Second-order bounds on the dipole moment μ_z of thiopyrylium

Thiopyrylium, C₅H₅S⁺, is the planar ring S–CH–CH–CH–CH–CH, numbered 1 to 6 in that order. The ring atoms lie on a circle in the yz plane, with z pointing from its centre to S1 and numbers increasing from +z towards +y, and outside bonds are radial. Its bonds, and their symmetric copies, are S1–C2 = 1.69, C2–C3 = 1.39, C3–C4 = 1.40 and C–H = 1.09 Å. Ĥ is the Coulomb Hamiltonian of 6 π electrons (44 more are frozen) in 6 orbitals: π₁² π₂² π₃² of Hartree–Fock (RHF) in cc-pVDZ, and the 3 virtual π combinations closest to the STO-3G space. Its rounded integrals define a finite-basis problem, not the continuum one. Energies are in Eh, with totals counted from E(RHF) = −589.526 Eh. The Fock levels are π₁ −0.734 (33% on S1), π₂ −0.587 (40% on S1), π₃ −0.575 (28% each on C2 and C6), π₄ −0.097 (29% on C4), π₅ 0.009 (28% each on C3 and C5) and π₆ 0.198 (30% on C4). Percentages are uncertified weights of orbitals on atoms and, below, of vectors in excitations i → a of the RHF determinant (only the largest are listed).

ψ is the lowest of 95 ¹A₁ states (in C₂v), and A is the dipole moment μ_z, Σqz over all charges q, about the centre of nuclear charge (in D). Operators are projected on these states. Enclose ⟨A⟩ in ψ with a width quadratic in the error of the trial states φ: the normalized Møller–Plesset wavefunctions through a given order. A sharp floor under the second level may be used. Bounds are rounded outwards. Widths are taken from the printed bounds; other table entries, intermediate steps and diagnostics use unrounded values.

As exceptions, shares of the width and ratios quoted in the text come from the printed numbers. The bound s on the sine of φ's angle to ψ is rounded up.

The one-electron matrix of A has the rounded eigenvalues −6.29, −1.95, −1.91, 4.71, 4.77, 7.91, and the frozen electrons add −3.82. Filling the unrounded ones from either end with 3 pairs gives A₋ = −24.2 ≤ A ≤ A₊ = 31. The second ¹A₁ level (72% π₂ → π₄), rounded down, is β = 0.214. A verified Cholesky factorization of Ĥ − β plus a rank-one term proves that only ψ lies below it (this step needs the whole matrix, and is not timed below). Let E and a be the means in φ, r = (Ĥ − E)φ, σ = ‖r‖ and f = (A − a)φ. By Temple and Eckart, the sine of φ's angle to ψ is at most s = σ/√(σ² + (β − E)²).

For x ⊥ φ, subtracting [Ĥ, |x⟩⟨φ| − |φ⟩⟨x|] from A leaves ⟨A⟩ unchanged since ψ is an eigenstate (the hypervirial theorem). In φ, the mean becomes a′ = a − 2⟨r, x⟩ and the spread ρ = ‖f − Kx‖, where K is Ĥ − E projected off φ. Splitting ψ along and across φ then puts ⟨A⟩ between a′ ∓ 2sρ + s²(A∓ − a′ ∓ 2σ‖x‖), and solving Kx ≈ f removes the term linear in s.

Order 4 has E = −0.0609 and σ = 0.01425, so s = 0.01425/√(0.01425² + 0.2749²) ≈ 0.0518. It has a = −1.096, ‖f‖ = 5.913 and ⟨r, f⟩ = −0.0208. On f, K has mean 0.36833 and root mean square 0.38365, so the best multiple is x = (0.36833/0.38365²) f = 2.50 f, with ρ = 5.913×√(1 − (0.36833/0.38365)²) ≈ 1.65. With x minimizing ρ among m vectors f, Kf, …:
m | ms | ρ | ‖x‖ | a′ | 2sρ | lower | upper
0 | – | 5.91 | 0 | −1.096 | 0.612 | −1.8 | −0.3
1 | 0.1 | 1.65 | 14.8 | −0.992 | 0.171 | −1.23 | −0.73
2 | 0.5 | 0.716 | 16.7 | −0.944 | 0.0742 | −1.09 | −0.78
4 | 0.8 | 0.189 | 17.4 | −0.929 | 0.0196 | −1.02 | −0.82
8 | 1 | 0.0137 | 17.5 | −0.927 | 0.00142 | −1.00 | −0.83
16 | 2 | 4.99×10⁻⁵ | 17.5 | −0.927 | 5.17×10⁻⁶ | −1.00 | −0.83

At m = 8 the bounds are −0.927 − 0.00142 − 0.00268×(23.27 + 0.50) and −0.927 + 0.00142 + 0.00268×(31.93 + 0.50). The two terms in ρ are then 1.7% of the width, against 82% at m = 0. The last x is 62% π₂ → π₄ and 21% π₃ → π₅, and its largest contributions to a′ − a are 0.046 (π₂ → π₄), 0.031 (π₂ π₃ → π₄ π₅) and 0.013 (π₂ π₃² → π₄ π₅²).

Diagonalization gives −0.9266, from which these errors are counted. Each row uses the first m within 15% of its best width, and the last column divides its width by 0.405, the distance from RHF's −1.332 to the uncertified true −0.927 (A₋ or A₊ marks a bound no better than that):
φ | dimension | σ | s | error of a | of the last a′ | width at m = 0 | m used | lower | upper | relative width
RHF | 1 | 0.215 | 0.709 | −0.41 | 0.085 | 48 | 2 | −20 | 22 | 100
order 1 | 31 | 0.0902 | 0.324 | −0.40 | −0.018 | 15 | 4 | −4.1 | 3.0 | 18
order 2 | 89 | 0.0455 | 0.166 | −0.32 | −0.0089 | 5.6 | 4 | −1.8 | 0.1 | 4.7
order 3 | 95 | 0.0250 | 0.0907 | −0.24 | −0.0021 | 2.7 | 8 | −1.13 | −0.65 | 1.2
order 4 | 95 | 0.0143 | 0.0518 | −0.17 | −0.00033 | 1.5 | 8 | −1.00 | −0.83 | 0.42
order 6 | 95 | 0.00481 | 0.0175 | −0.065 | 2.2×10⁻⁵ | 0.44 | 8 | −0.935 | −0.916 | 0.047
order 8 | 95 | 0.00155 | 0.00563 | −0.019 | 3.7×10⁻⁶ | 0.15 | 8 | −0.9275 | −0.9254 | 0.0052

From order 1 to order 8, s falls 58-fold, the plain width 100-fold and the corrected one 3400-fold. The RHF value, −1.33205, is first excluded by order 3, and order 8 proves that correlation in this space raises ⟨A⟩ by 0.4045 to 0.4067 D. ⟨A⟩ is negative, as order 3 is the first to prove. Of the uncertified shift, 0.405, changes of occupation (chiefly π₁ −0.032, π₂ −0.064, π₃ −0.075, π₄ +0.075 and π₅ +0.065) supply 0.139. The other 0.266 is off-diagonal, A_pq times the density matrix, with its largest terms from π₂–π₄ (2×3.79×0.0511 ≈ 0.39) and π₃–π₅ (2×3.27×(−0.0169) ≈ −0.11).